Exactly solvable pieces for the SU(4) Heisenberg model on the rectangular lattice, J = (1/2, 1)

SU(4) spins, each with four colours, sit on the infinite rectangular lattice (a square lattice of coupled chains). Its 2D cell has one site (A), and A(1,0) is A shifted by (1,0) cells. Each cell's two bonds form two symmetry classes:
class 1, J₁ = 1/2: A–A(1,0) (making chains)
class 2, J₂ = 1: A–A(0,1) (making chains)
H = Σ J Pᵢⱼ counts each bond once, and Pᵢⱼ swaps two sites' colours. Bound the ground-state energy per site, e.

Decimal bounds are rounded outwards (lower ones down, upper ones up). Gaps and percentages come from the printed numbers.

Let pₖ be the mean of ⟨P⟩ over class k. The classes have 1 and 1 bonds per site, so e = (1/2)p₁ + p₂. An operator inequality on a small piece, averaged over its symmetry copies, constrains p₁ and p₂ in any state. Minimizing e under such constraints gives a lower bound. A piece's sites are numbered as listed. The sum C of all swaps within a set equals Σ (column − row) over the boxes of its Young diagram, which has at most four rows, and subsets' diagrams combine by the Littlewood–Richardson rule. Diagrams are given by row lengths, in the order of the C terms.

Single bonds allow −1 ≤ p₁, p₂ ≤ 1, so e ≥ −3/2, with the optimum p = (−1, −1).

Stars.
(a) On the four-arm star {A, A(1,0), A(−1,0), A(0,1), A(0,−1)}, P₁₂+P₁₃+P₁₄+P₁₅ = C(1…5) − C(2…5) has minimum −3, at [2,1³] [2,1,1] (C = −5, −2), and next −2, for example at [2,2,1] [2,2] (C = −2, 0). Its bonds 1–2, 1–3 (class 1) and 1–4, 1–5 (class 2) give 2p₁ + 2p₂ ≥ −3, which the last optimum's −4 violates.
By p₂ ≥ −1 and (a), e = (1/2)p₂ + (1/4)(2p₁ + 2p₂) ≥ −1/2 − 3/4 = −5/4, now at p = (−1/2, −1).

Complete multipartite pieces gain nothing, as p = (−1/2, −1) still satisfies the one inequality kept for these pieces: 2p₁ + 2p₂ ≥ −4, from equal weights on the square {A, A(1,1), A(1,0), A(0,1)} (opposite corners first).

Trial states give upper bounds.
A group of n sites, antisymmetrized in n colours, has P = −1 inside. Between groups of n and m sites with s colours in common, ⟨P⟩ = s/(nm).
Colour {A, A(0,−1)} with 1,2 and {A(0,1), A(0,2)} with 3,4, and repeat by (2,0) and (1,−2). Then p₁ = 0 and p₂ = (2 × (−1) + 2 × 0)/4 = −1/2, so e ≤ −1/2 = −0.5.
Colour {A, A(−1,0), A(0,−1), A(−1,−1)} with 1,2,3,4, and repeat by (2,0) and (0,2). Then p₁ = (2 × (−1) + 2 × 1/4)/4 = −3/8 and p₂ = (2 × (−1) + 2 × 1/4)/4 = −3/8, so e ≤ −9/16 = −0.5625.
Random colours have e = 3/8, and the second state gains 15/16 on that.

Each row keeps the pieces above it, except in the last column. Gaps run from the exact fractions above to the −9/16 of the second state, relative to that gain.
pieces added | inequalities kept for these pieces (the strongest for each left side) | e ≥ | gap | e ≥ from these and single bonds
single bonds | 4 | −1.5000 | 100% | −1.5000
stars | 5 | −1.2500 | 73% | −1.2500
complete multipartite pieces | 1 | −1.2500 | 73% | −1.5000
Of the inequalities kept in all rows together, four aren't printed above, as no bound in the table needs them.

So −1.2500 ≤ e ≤ −0.5625. The second state leaves slack 5/8 in p₂ ≥ −1 and 3/2 in (a). Multiplied by 1/2 and 1/4, that is 45% and 55% of the gap of 11/16. With e ≤ −9/16, single bonds and the lettered inequalities force p₁ ≤ 0.875; p₂ ≤ −0.062. Separable pairs have p₂ ≥ 0, so there are entangled bonds in class 2.

Varying J₁ alone needs no new inequality. The bound is then a broken line:
J₁ | optimal p | e ≥
0 to 1 | (−1/2, −1) | −1 − (1/2)J₁
1 to 2 | (−1, −1/2) | −1/2 − J₁